A renormalized lower bound for the O'Brien–Fendley chain

Each site n ∈ ℤ has a spin ½, with Pauli matrices Xₙ, Yₙ, Zₙ, and

H = Σₙ [−XₙXₙ₊₁ − Zₙ − 2 (ZₙXₙ₊₁Xₙ₊₂ + XₙXₙ₊₁Zₙ₊₂)].

Bound the ground-state energy per site, e, by consistent marginals that a matrix-product tensor compresses.

Bounds are rounded outwards (lower ones down, upper ones up). Gaps come from the printed numbers.

Take the matrix-product state with A(↑) = [[7, −1], [1, 2]] and A(↓) = [[−4, −2], [2, −3]]. On the entries 11, 12, 22 of a symmetric M, its transfer map M → ΣAMAᵀ is [[65, 2, 5], [−1, 21, 4], [5, −8, 13]], with leading eigenvalue 65.46. Contracting with the left and right fixed points [[0.911, 0.013], [0.013, 0.089]] and [[0.911, −0.013], [−0.013, 0.089]] (shown rounded) gives ⟨XₙXₙ₊₁⟩ = 0.6604, ⟨Zₙ⟩ = 0.5018, ⟨ZₙXₙ₊₁Xₙ₊₂⟩ = 0.4325 and ⟨XₙXₙ₊₁Zₙ₊₂⟩ = 0.4325, so e ≤ −2.8922. Bond dimension χ = 48 gives e ≤ −2.9948. The best product state found has −2.7844, which puts the correlation energy at about 0.2104. Gaps to −2.9948, in brackets below, are fractions of that.

Minimizing the energy over density matrices of a window whose left and right marginals agree gives e ≥ −4.243 on 3 sites (593%), −3.340 on 4 (164%), −3.027 on 5 (15%), −3.024 on 6 (14%), −3.009 on 7 (6.7%) and −2.9988 on 8 (1.9%), the last in 20 s.

Beyond six sites, keep only ω = (1⊗W⊗1)ρ(1⊗W⊗1)ᵀ, of side 4χ², where W sends the inner spins to the product of their matrices: ↑↑ → [[48, −9], [9, 3]], ↑↓ → [[−30, −11], [0, −8]], ↓↑ → [[−30, 0], [11, −8]], ↓↓ → [[12, 14], [−14, 5]], and so on. If R and L multiply in one more spin's matrix on the right and on the left, the next length's ω′ ⪰ 0 has tr_right ω′ = (1⊗R)ω(1⊗R)ᵀ and tr_left ω′ = (L⊗1)ω(L⊗1)ᵀ. The state is also averaged over the rotation by π about z, which the six-site ρ must respect. The true state meets all these conditions whatever the tensor, so each entry below is a lower bound on e. A column ends when it stalls, closes the gap or grows costly.

sites | side of ρ | the tensor above | a χ = 3 tensor with energy −2.9903 | a χ = 4 tensor with energy −2.9929
8 | 256 | −3.017 (11%), 0.2 s | −3.0019 (3.4%), 0.6 s | −2.9998 (2.4%), 5 s
12 | 4096 | −3.016 (10%), 0.4 s | −3.0007 (2.8%), 2 s | −2.9980 (1.5%), 18 s
16 | 65536 | not run | −3.0007 (2.8%), 3 s | −2.9974 (1.2%), 32 s
24 | 2²⁴ | not run | not run | −2.9969 (1.0%), 57 s

Compression leaves a gap of 0.0021 at best in this table, 1.9 times smaller than the 0.0040 of eight full sites. A random χ = 2 tensor gives −3.008 (6.3%) on 12 sites, which beats the tensor above there. Altogether −2.9969 ≤ e ≤ −2.9948. The lower bound comes from the table's entry for 24 sites and χ = 4, and the upper from the state with χ = 48, by separate certificates that are not printed.

uncertified mean | optimum on 24 sites, χ = 4 | a trial state of large χ
XₙXₙ₊₁ | 0.5697 | 0.5720
Zₙ | 0.5709 | 0.5717
ZₙXₙ₊₁Xₙ₊₂ | 0.4641 | 0.4628
XₙXₙ₊₁Zₙ₊₂ | 0.4641 | 0.4628